XY star of six spins with a uniform cavity mode

With Pauli matrices X, Y, Z, and no cut-off on the quanta, whose energy is the unit,
H = h + a†a + gV(a + a†), g = 0.3,
h = 0.25(Z₁ + Z₂ + Z₃ + Z₄ + Z₅ + Z₆) + X₁X₂ + Y₁Y₂ + X₁X₃ + Y₁Y₃ + X₁X₄ + Y₁Y₄ + X₁X₅ + Y₁Y₅ + X₁X₆ + Y₁Y₆,
V = X₁ + X₂ + X₃ + X₄ + X₅ + X₆.
Enclose the lowest energy E.

Bounds are rounded outwards (lower ones down, upper ones up). Gaps come from the printed numbers.

h has the lowest level −6.157. With |A|² = A†A, dropping |a + gV|² leaves h − 0.09V² ≥ −7.297, where
V² = 6 + 2(X₁X₂ + X₁X₃ + X₁X₄ + X₁X₅ + X₁X₆ + X₂X₃ + X₂X₄ + X₂X₅ + X₂X₆ + X₃X₄ + X₃X₅ + X₃X₆ + X₄X₅ + X₄X₆ + X₅X₆).
The bound ignores the commutators
C = [h, V] = 0.5i(Y₁ + Y₂ + Y₃ + Y₄ + Y₅ + Y₆) − 2i(Y₁Z₂ + Z₁Y₂ + Y₁Z₃ + Z₁Y₃ + Y₁Z₄ + Z₁Y₄ + Y₁Z₅ + Z₁Y₅ + Y₁Z₆ + Z₁Y₆),
D = [V, C] = −Z₁ − Z₂ − Z₃ − Z₄ − Z₅ − Z₆ − 8(Y₁Y₂ − Z₁Z₂ + Y₁Y₃ − Z₁Z₃ + Y₁Y₄ − Z₁Z₄ + Y₁Y₅ − Z₁Z₅ + Y₁Y₆ − Z₁Z₆),
C†C = 41.5 − 10Z₁ − 2(Z₂ + Z₃ + Z₄ + Z₅ + Z₆) + 8(X₁X₂ + X₁X₃ + X₁X₄ + X₁X₅ + X₁X₆ + Z₂Z₃ + Z₂Z₄ + Z₂Z₅ + Z₂Z₆ + Z₃Z₄ + Z₃Z₅ + Z₃Z₆ + Z₄Z₅ + Z₄Z₆ + Z₅Z₆) + 0.5(Y₁Y₂ + Y₁Y₃ + Y₁Y₄ + Y₁Y₅ + Y₁Y₆) + 8.5(Y₂Y₃ + Y₂Y₄ + Y₂Y₅ + Y₂Y₆ + Y₃Y₄ + Y₃Y₅ + Y₃Y₆ + Y₄Y₅ + Y₄Y₆ + Y₅Y₆) − 2(Y₁Y₂Z₃ + Y₁Z₂Y₃ + Y₁Y₂Z₄ + Y₁Z₂Y₄ + Y₁Y₂Z₅ + Y₁Z₂Y₅ + Y₁Y₂Z₆ + Y₁Z₂Y₆ + Y₁Y₃Z₄ + Y₁Z₃Y₄ + Y₁Y₃Z₅ + Y₁Z₃Y₅ + Y₁Y₃Z₆ + Y₁Z₃Y₆ + Y₁Y₄Z₅ + Y₁Z₄Y₅ + Y₁Y₄Z₆ + Y₁Z₄Y₆ + Y₁Y₅Z₆ + Y₁Z₅Y₆) − 4(Z₁Y₂Y₃ + Z₁Y₂Y₄ + Z₁Y₂Y₅ + Z₁Y₂Y₆ + Z₁Y₃Y₄ + Z₁Y₃Y₅ + Z₁Y₃Y₆ + Z₁Y₄Y₅ + Z₁Y₄Y₆ + Z₁Y₅Y₆).

Eigenstates have ⟨[H, Va]⟩ = ⟨(C − V)a − gV²⟩ = 0. Adding cg times this and its adjoint turns the square into |a + g(1 − c)V − gcC|², and leaves h − g²[(1 + c²)V² − c(1 − c)D + c²C†C]. Its lowest level, a lower bound on E for any c, is at least −7.281 at c = 0.03, −7.275 at 0.05, −7.274 at 0.1, −7.293 at 0.15 and −7.331 at 0.2 (near the best of eleven values tried, 20 ms in all). For c = 0.1 the operator is
h − 0.0909V² + 0.0081D − 0.0009C†C.

The adiabatic bound works with the coordinate q = (a + a†)/2 instead. The zero-point energy of an oscillator of frequency κ gives a†a ≥ (1 − κ²)q² − (1 − κ)/2, and what is left can be minimized at each q. The lowest level of h + 0.6qV is concave in q, so it lies above its chords, and its slope is at most 3.6 in size. At q = 0, ±0.4, …, ±2.4 it is at least −6.157, −6.853, −7.738, −8.655, −9.586, −10.526, −11.47. With κ = 0.2 the worst piece is −5.862 − 2.3275q + 0.96q² − 0.4, at q ≈ 1.212, so E ≥ −7.673. A finer and wider grid gives −7.673 at κ = 0.2, and a coherent state at q = 1.2 gives E ≤ −7.214.

Ritz gives −6.712 with 1 quantum, −6.998 with 2, −7.198 with 4 and −7.230145 with 8. From below, E ≥ x if every 64×64 pivot Fₙ = h + n − x − (n + 1)g²VFₙ₊₁⁻¹V is positive, where a completed square shows Fₙ ≥ n/2 for large n. With that and Ritz at 26 quanta, E is in [−7.2302305, −7.2302304] (90 ms). Relative to the shift from h's level (≈ 1.07) the gaps are 6.2% (square), 4.1% (commutator) and 41% (adiabatic).

uncertified means | h | V² | D | C†C
lowest level at c = 0 | −6.01 | 14.30 | 7.55 | 23.99
at c = 0.1 | −5.98 | 14.60 | 6.24 | 20.71
Ritz state, with ⟨a†a⟩ ≈ 1.3 | −5.90 | 15.07 | 5.02 | 18.92

As g varies, with the lower bounds on the left:
g | square | commutator (c) | adiabatic (κ) | E | coherent state
0.075 | −6.217 | −6.212 (0.1) | −6.320 (0.8) | [−6.201, −6.200] | −6.156
0.15 | −6.406 | −6.391 (0.1) | −6.629 (0.5) | [−6.356, −6.355] | −6.290
0.225 | −6.755 | −6.733 (0.1) | −7.069 (0.3) | [−6.684, −6.683] | −6.649
0.3 | −7.297 | −7.274 (0.1) | −7.673 (0.2) | [−7.231, −7.230] | −7.214
0.45 | −8.990 | −8.969 (0.05) | −9.423 (0.1) | [−8.946, −8.945] | −8.940
0.6 | −11.469 | −11.449 (0.03) | −11.914 (0.05) | [−11.427, −11.426] | −11.411